The ground-state spin of Mn₉ as a triangle of triangles

Sites 1, 3, 4, 6, 7, 9 are Mn⁴⁺ (s = 3/2); sites 2, 5, 8 are Mn³⁺ (s = 2). H = Σ J Sᵢ·Sⱼ over 12 bonds (model values, cm⁻¹):
J = 20 on 1–2, 1–9, 2–3, 3–4, 4–5, 5–6, 6–7, 7–8, 8–9
J = 10 on 1–3, 4–6, 7–9
Without diagonalizing, which total spin from 0 to 15 has the least energy E(S)? M is the total Sᶻ.

Bounds are rounded outwards (lower ones down, upper ones up). Differences and the percentage come from the printed bounds.

Lieb–Mattis fails on the loop 1–2–3–1, with its 3 antiferromagnetic bonds. A best collinear state turns 2, 4, 6, 9 down and frustrates 1–3, 4–6, 7–8, for an energy −562.5 + 2×105 = −352.5 and |M| = 2. A matrix-product state certifies E(0) ≤ −548.81. Any sector with a lower bound above that is out.

Split H − 60M into solvable pieces, whose minima add up to a lower bound. S(A) sums the spins on the sites A, and a ⊗ b → c gives the sizes of two spins and of their sum. M′ is a piece's own M:
  10 S₁·S₂ − 20M′ is least at 3/2 ⊗ 2 → 3/2: 10×(−3) − 20×(3/2) = −60; likewise S₂·S₃, S₄·S₅, S₅·S₆, S₇·S₈ and S₈·S₉
  20 S₁·S₉ − 20M′ is least at 3/2 ⊗ 3/2 → 0: 20×(−3.75) − 20×0 = −75; likewise S₃·S₄ and S₆·S₇
  5 S(1,2,3)² − 20M′ is least at spin 1: 5×2 − 20×1 = −10; likewise S(4,5,6)² and S(7,8,9)²
Bonds in several pieces get their full J: 2×10 = 20 on 1–2 (and bonds equivalent by symmetry). The pieces' fields total 3×20 = 60 on every site. Subtract the squares' s(s+1) terms, 202.5. The sum is −6×60 − 3×75 − 3×10 − 202.5 = −817.5, so at M = S, E(S) ≥ −817.5 + 60S. That reaches −548.81 at S ≈ 4.48, and excludes S ≥ 5.

A moment bound minimizes ⟨H⟩ requiring only ⟨O†O⟩ ≥ 0 for spin polynomials O of a given degree (at degree 3, scalars and vectors on connected sites), and that S² acts as S(S+1) in the moments used. Optimality adds two facts about a sector's lowest state: ⟨[H, Sᵢ·Sⱼ×Sₖ]⟩ = 0, and ⟨[O, [H, O]]⟩ ≥ 0 for O = Σ c Sᵢ·Sⱼ. Certified bounds on E(S) (costs are for S = 0), with a dash where one wasn't run:
S | multiplets | degree 1 (8 moments, <0.1 s) ≥ | degree 2 (132, 0.1 s) ≥ | + optimality (132, 0.2 s) ≥ | + degree 3 (446, 0.4 s) ≥ | trial ≤
0 | 1835 | −665.20 | −552.43 | −551.78 | −549.46 | −548.81
1 | 5160 | −656.80 | −544.52 | −543.61 | −540.99 | −536.03
2 | 7550 | −639.96 | −527.81 | – | – | –
3 | 8680 | −614.60 | −502.15 | – | – | –
4 | 8556 | −580.65 | −467.18 | – | – | –
The spins not listed are already excluded.

Degree 1 removes none; degree 2 removes S = 1 to 4. E(0) is enclosed to 0.65 cm⁻¹ (0.12% of 548.81). So the ground state has S = 0, and not the collinear 2. The lowest level of another spin lies between −540.99 + 548.81 = 7.82 and −536.03 + 549.46 = 13.43 cm⁻¹ higher.

Uncertified, symmetrized ⟨Sᵢ·Sⱼ⟩ at S = 0 in the last relaxation (trial state in brackets), for one bond of each symmetry class: −3.60 (−3.59) on 1–2, 1.44 (1.43) on 1–3, −2.68 (−2.69) on 1–9.